Density-matrix bounds for P₂⁺ as its bond stretches, (9e, 8o)

The bond length is set to r = 1.7, 1.98, 2.4, 2.9, 3.4, 4 and 5 Å. At each point H is the Coulomb Hamiltonian of 9 electrons in the 8 natural orbitals of a ²B₂u CASSCF/cc-pVDZ solution, with 10 inner orbitals (3 ag, 1 b₂g, 1 b₃g, 3 b₁u, 1 b₂u, 1 b₃u) kept full. The orbitals are instead those of ²Ag at 1.7, 3.4, 4 and 5 Å. This finite model is defined by its integrals in double precision, and its lower bounds say nothing about the continuum.

Orbitals at 1.98 Å (D2h labels; main atomic weights):
1 (ag): mainly s (σ); P 3s 85%
2 (b₁u): mainly s (σ); P 3s 79%, P 3p 17%
3 (ag): σ; P 3p 89%, P 3s 8%
4 (b₃u), 5 (b₂u): π; P 3p 98%
6 (b₂g), 7 (b₃g): π*; P 3p 98%
8 (b₁u): σ*; P 3p 78%, P 3s 17%

E(r) is H's lowest doublet eigenvalue, in millihartree (mEh) from −681.120 hartree. The correlation energy will mean its depth below Φ, the high-spin determinant of these orbitals with most weight in that state. How do the lower bounds hold up along this path, and what do they prove about its shape?

Energy bounds are rounded outwards (lower ones down, upper ones up). The gaps and percentages that follow come from the printed numbers.

⟨H⟩ is linear in the one- and two-electron density matrices (the moments), so its minimum under conditions that every state obeys is a lower bound, here certified in interval arithmetic. The minimizing moments are called the optimum. With annihilators a, occupations n = a†a and their total N, ⟨B†B⟩ ≥ 0 for any linear combination B of monomials aa (D), a†a† (Q) or a†a (G). For aaa (T1) or a†aa (T2), the three-electron terms cancel in ⟨B†B + BB†⟩ ≥ 0. With S_z = S = 1/2, the sum rules are ⟨X(N↑ − 5)⟩ = ⟨X(N↓ − 4)⟩ = ⟨XS₊⟩ = 0 for X = 1 or a†a.

Full CI gives the trial state Ψ, which is numerically exact, so the gaps below are the lower bounds' own slack.
r | state | natural occupations | weight of Φ | correlation energy | E ≤
1.7 Å | ²Ag | 1.99 1.94 1.93 1.93 1.03 0.08 0.08 0.02 | 0.90 | 104 | −36.480
1.98 Å | ²B₂u | 1.99 1.97 1.97 1.90 0.98 0.10 0.05 0.04 | 0.90 | 87.6 | −87.738
2.4 Å | ²B₂u | 1.98 1.97 1.92 1.78 0.95 0.23 0.09 0.08 | 0.82 | 133 | −53.90
2.9 Å | ²B₂u | 1.98 1.98 1.81 1.49 0.88 0.51 0.19 0.16 | 0.62 | 196 | 6.75
3.4 Å | ²Ag | 1.99 1.97 1.16 1.16 0.95 0.84 0.84 0.09 | 0.26 | 304 | 38.6
4 Å | ²Ag | 1.99 1.98 1.06 1.06 0.94 0.94 0.88 0.15 | 0.19 | 349 | 55.2
5 Å | ²Ag | 1.99 1.99 1.01 1.01 0.99 0.99 0.76 0.27 | 0.14 | 390 | 66.7
At 3.4 Å, 4 Å and 5 Å, Φ is a poor reference. It may lie well above the Hartree–Fock determinant, which would make the relative gaps there look smaller.

Lower bounds, with each gap as a share of the correlation energy:
r | DQ | DQG | DQG+T1 | DQG+T1+T2
1.7 Å | −601 (543%) | −57.1 (20%) | −46.62 (9.8%) | −37.391 (0.88%)
1.98 Å | −858 (879%) | −118.0 (35%) | −104.04 (19%) | −89.234 (1.7%)
2.4 Å | −1205 (865%) | −88.9 (26%) | −74.4 (15%) | −59.16 (4.0%)
2.9 Å | −1475 (756%) | −35.8 (22%) | −24.9 (16%) | −10.27 (8.7%)
3.4 Å | −1642 (553%) | −7.5 (15%) | 0.6 (13%) | 10.4 (9.3%)
4 Å | −1806 (533%) | 2.9 (15%) | 8.3 (13%) | 14.1 (12%)
5 Å | −2018 (535%) | 1.5 (17%) | 5.3 (16%) | 9.0 (15%)
mean seconds | 0.2 | 0.4 | 0.9 | 4.3

Next is the DQG optimum, uncertified. An eigenvalue is the least value of a condition's mean square over B with coefficients of norm 1 (– if above −10⁻⁵). At every point another doublet is so close that the optimum may resemble a mixture of states.
r | DQG gap | largest difference from Ψ's occupations | T1 eigenvalue | T2 eigenvalue | gap closed by T1
1.7 Å | 20.62 | 0.079 | −0.019 | −0.026 | 51%
1.98 Å | 30.262 | 0.49 | −0.038 | −0.046 | 46%
2.4 Å | 35.0 | 0.41 | −0.063 | −0.064 | 41%
2.9 Å | 42.55 | 0.32 | −0.056 | −0.078 | 26%
3.4 Å | 46.1 | 0.43 | −0.074 | −0.12 | 18%
4 Å | 52.3 | 0.47 | −0.078 | −0.18 | 10%
5 Å | 65.2 | 0.56 | −0.096 | −0.17 | 5.8%

At 1.98 Å, Ψ has the leading weights |22221000⟩ 0.904, |22201200⟩ 0.029, |22210110⟩ 0.019 (digits are occupations of that point's natural orbitals, in order). The DQG optimum violates T2, for example on orbitals 4, 5 [π] and 6, 7 [π*]. Take B₁ = a†₅↑a₄↓a₄↑ and B₂ = a†₇↑a₆↑a₄↓ (braces are anticommutators).
rounded mean of | Ψ | DQG
{B₁†, B₁} = n₄↑n₄↓(1−n₅↑) + (1−n₄↑)(1−n₄↓)n₅↑ = n₅↑ + n₄↑n₄↓ − n₄↑n₅↑ − n₄↓n₅↑ | 0.038 | 0.053
{B₂†, B₂} = n₄↓n₆↑(1−n₇↑) + (1−n₄↓)(1−n₆↑)n₇↑ | 0.023 | −0.006
{B₁†, B₂} = −[n₄↓ + (1−n₄↓)]a†₄↑a†₇↑a₆↑a₅↑ = −a†₄↑a†₇↑a₆↑a₅↑ | 0.025 | 0.049
The last column's −0.006 for B₂ is already impossible, and the cross term makes it worse. For B = B₁ − B₂, ⟨B†B + BB†⟩ = 0.053 − 0.006 − 2×0.049 = −0.051, against 0.011 in Ψ. Alone, this 2×2 block gives E ≥ −117.7, closing 1.0% of the gap.

That optimum also violates T1, for example on orbitals 4 [π] and 6 [π*]. For B = a₆↑a₄↓a₄↑, {B†, B} = n₄↑n₄↓n₆↑ + (1−n₄↑)(1−n₄↓)(1−n₆↑) = 1 − n₄↑ − n₄↓ − n₆↑ + n₄↑n₄↓ + n₄↑n₆↑ + n₄↓n₆↑ has the mean 0.005 in Ψ, but −0.027 in that optimum. Alone, this inequality gains next to nothing.

At 5 Å, where the DQG gap is largest in mEh, Ψ has the leading weights |22111110⟩ 0.184, |22220010⟩ 0.143, |22202010⟩ 0.138. The DQG optimum violates T1, for example on orbitals 3 [π], 6 [π*], 7 [σ] and 8 [σ*]. Take B₁ = a₈↓a₈↑a₆↑ and B₂ = a₈↓a₇↑a₃↑.
rounded mean of | Ψ | DQG
{B₁†, B₁} = n₆↑n₈↑n₈↓ + (1−n₆↑)(1−n₈↑)(1−n₈↓) = 1 − n₆↑ − n₈↑ − n₈↓ + n₆↑n₈↑ + n₆↑n₈↓ + n₈↑n₈↓ | 0.377 | 0.431
{B₂†, B₂} = n₃↑n₇↑n₈↓ + (1−n₃↑)(1−n₇↑)(1−n₈↓) | 0.044 | −0.005
{B₁†, B₂} = [n₈↓ + (1−n₈↓)]a†₆↑a†₈↑a₇↑a₃↑ = a†₆↑a†₈↑a₇↑a₃↑ | 0.100 | −0.126
The last column's −0.005 for B₂ is already impossible, and the cross term makes it worse. For B = B₁ + 3B₂, ⟨B†B + BB†⟩ = 0.431 − 9×0.005 − 6×0.126 = −0.370, against 1.373 in Ψ. Alone, this 2×2 block gains next to nothing.

That optimum also violates T2, for example on orbitals 3 [π], 6 [π*], 7 [σ] and 8 [σ*]. Take B₁ = a†₃↑a₈↓a₈↑ and B₂ = a†₆↑a₈↓a₇↑.
rounded mean of | Ψ | DQG
{B₁†, B₁} = (1−n₃↑)n₈↑n₈↓ + n₃↑(1−n₈↑)(1−n₈↓) = n₃↑ − n₃↑n₈↑ − n₃↑n₈↓ + n₈↑n₈↓ | 0.377 | 0.429
{B₂†, B₂} = (1−n₆↑)n₇↑n₈↓ + n₆↑(1−n₇↑)(1−n₈↓) | 0.044 | −0.006
{B₁†, B₂} = −[n₈↓ + (1−n₈↓)]a†₆↑a†₈↑a₇↑a₃↑ = −a†₆↑a†₈↑a₇↑a₃↑ | −0.100 | 0.126
The last column's −0.006 for B₂ is already impossible, and the cross term makes it worse. For B = B₁ − 3B₂, ⟨B†B + BB†⟩ = 0.429 − 9×0.006 − 6×0.126 = −0.381, against 1.373 in Ψ. Alone, this 2×2 block gains next to nothing.

One point's lower bound and another's upper bound enclose E(5 Å) − E(1.98 Å), which the trial energies put at 154.438.
conditions | at least | at most | width over that
DQG | 1.5 − (−87.738) = 89.238 | 66.7 − (−118.0) = 184.7 | 62%
DQG+T1 | 5.3 − (−87.738) = 93.038 | 66.7 − (−104.04) = 170.74 | 50%
DQG+T1+T2 | 9.0 − (−87.738) = 96.738 | 66.7 − (−89.234) = 155.934 | 38%
DQG+T1 proves that 1.98 Å is the lowest of these points in this orbital space, whereas DQG cannot rule out 2.4 Å.